Closed-form bounds for a C₂₁H₁₅ radical with four hexagons in the Hubbard model

The molecule is C₂₁H₁₅, with the SMILES [CH2]C(=C)c1cccc2c1ccc1cc3ccccc3cc12. Its 21 carbons, numbered in that order, have one π orbital each, and the 24 bonds are 1–2–3, 4–5–…–21, 2–4, 4–9, 8–21, 12–21 and 14–19. The Hamiltonian is H = −t Σ hᵢⱼ + U Σ nᵢ↑nᵢ↓, where hᵢⱼ = Σσ (c†ᵢσ cⱼσ + h.c.) hops along a bond. Here t = 1 and U = 2.4, so energies are in units of t.

We bracket E₀, the lowest energy of this finite lattice model with 21 π electrons, from the bond graph and its spectrum. Working figures are rounded, while bounds come from interval arithmetic.

Bounds are rounded outwards (lower ones down, upper ones up), and working figures to the nearest. Gaps and percentages come from the printed bounds, and a percentage after “at least” is rounded down.

The graph is bipartite, with the 11 atoms 1, 3, 4, 6, 8, 10, 12, 14, 16, 18 and 20 on one sublattice and 10 on the other, so by Lieb's theorem the ground state has spin 1/2. Its adjacency matrix A has one zero eigenvalue, and the others are ±x, where y = x² solves y¹⁰ − 24y⁹ + 241y⁸ − … + 98 = 0. So x = 2.5088, 2.2450, 1.8929, 1.5987, 1.4142, 1.3202, 1.0807, 1, 0.6470 and 0.4449. Dropping the repulsion gives E₀ ≥ −2Σx ≥ −28.305.

At half filling the repulsion equals 1.2Σ(nᵢ − 1)². Give each atom all of its repulsion and half of each hop. Its d neighbours act as one orbital with hopping √d/2, so that star's lowest energy is 0.6 − √(0.36 + d). With two of degree 1, 11 of degree 2 and eight of degree 3, E₀ ≥ −2×0.5662 − 11×0.9363 − 8×1.2331 = −21.2965.

Langer and Mattis's bound splits H − 12.6 by spin, into two copies of Tσ + 0.6Σsᵢ(nᵢσ − ½), where Tσ is one spin's hopping and sᵢ = 2nᵢ,−σ − 1 = ±1 is conserved. With s the diagonal matrix of those signs, each is at least −½tr√(A² + 0.36 − 0.6(As + sA)). Changing sign on one sublattice reverses only the last term, so by concavity it can be dropped:
E₀ ≥ 12.6 − tr√(A² + 0.36) ≈ 12.6 − 2(2.5795 + 2.3238 + 1.9857 + 1.7076 + 1.5362 + 1.4501 + 1.2361 + 1.1662 + 0.8824 + 0.7470) − 0.6 = −19.2292, and the certified bound is E₀ ≥ −19.230.

Counting closed walks avoids the eigenvalues. From tr A² = 48, Jensen's inequality gives E₀ ≥ 12.6 − 21√(16/7 + 0.36) ≥ −21.558. The graph has 24 bonds, 35 two-bond paths, 50 three-bond paths, eight three-armed stars and four 6-cycles, so tr A⁴ = 2×24 + 4×35 = 188 and tr A⁶ = 2×24 + 12×35 + 6×50 + 12×8 + 12×4 = 912. The Gauss rule with these moments of y = x² has nodes at the roots of 411y² − 2532y + 2108, 0.9924 and 5.1682, with weights 14.4959 and 6.5041. It can only overestimate √(y + 0.36), whose fourth derivative is negative, so E₀ ≥ −19.551, which recovers 86% of the 2.328 that Jensen lost.

For upper bounds, let the two spins fill the negative levels of −A with opposite staggered potentials ±Δ. At Δ = 0.5, with ω = √(x² + Δ²), each eigenvalue ±x contributes −x²/ω to the hopping energy and Δ/ω to the total staggered moment.

x | eigenvalues | ω | x²/ω | Δ/ω
2.5088 | 2 | 2.5581 | 2.4605 | 0.1955
2.2450 | 2 | 2.3000 | 2.1913 | 0.2174
1.8929 | 2 | 1.9578 | 1.8302 | 0.2554
1.5987 | 2 | 1.6751 | 1.5258 | 0.2985
1.4142 | 2 | 1.5000 | 1.3333 | 0.3333
1.3202 | 2 | 1.4117 | 1.2346 | 0.3542
1.0807 | 2 | 1.1908 | 0.9808 | 0.4199
1.0000 | 2 | 1.1180 | 0.8945 | 0.4472
0.6470 | 2 | 0.8177 | 0.5119 | 0.6115
0.4449 | 2 | 0.6693 | 0.2957 | 0.7470
0.0000 | 1 | 0.5000 | 0.0000 | 1.0000

The hopping energy is −26.5172, and the moment per atom is m = 0.41713. Each atom's double occupancy is (1 − mᵢ²)/4, and uneven moments only lower the total, so this spin-density wave's repulsion is at most 12.6(1 − m²) ≈ 10.4076, and E₀ ≤ −16.109. A self-consistent unrestricted determinant reaches −16.273, with |n↑ − n↓| = 0.75 (1, 3), 0.45 (13), 0.42 (20), 0.39 (11), 0.38 (2, 10), 0.37 (7, 15, 18), 0.36 (5), 0.33 (4, 6, 16, 17), 0.27 (8, 9, 21), 0.26 (12) and 0.25 (14, 19) on the atoms in brackets.

A product of singlets puts the six-electron ground state on the hexagons {4, 5, 6, 7, 8, 9} and {12, 13, 14, 19, 20, 21} (at most −4.9928 each) and the two-electron one on 2–3, 10–11, 15–16 and 17–18 (1.2 − √5.44 = −1.1324 each), and leaves one electron on atom 1. The other eight bonds average to zero, so E₀ ≤ −14.515.

With the unrestricted determinant, −19.230 ≤ E₀ ≤ −16.273, a gap of 18% of that state's binding energy from separate atoms. A matrix-product state of bond dimension 200 reaches −17.996, so at least 58% of that gap is on the upper side. The ground state is also a trial state at any other U′, with energy E₀ + (U′ − 2.4)D, where D = Σ⟨nᵢ↑nᵢ↓⟩. Langer and Mattis's bound is −25.948 at U′ = 0.5 and −13.727 at U′ = 5, so (−13.727 + 17.996)/2.6 ≤ D ≤ (−17.996 + 25.948)/1.9. The mean double occupancy D/21 therefore lies between 0.078 and 0.200.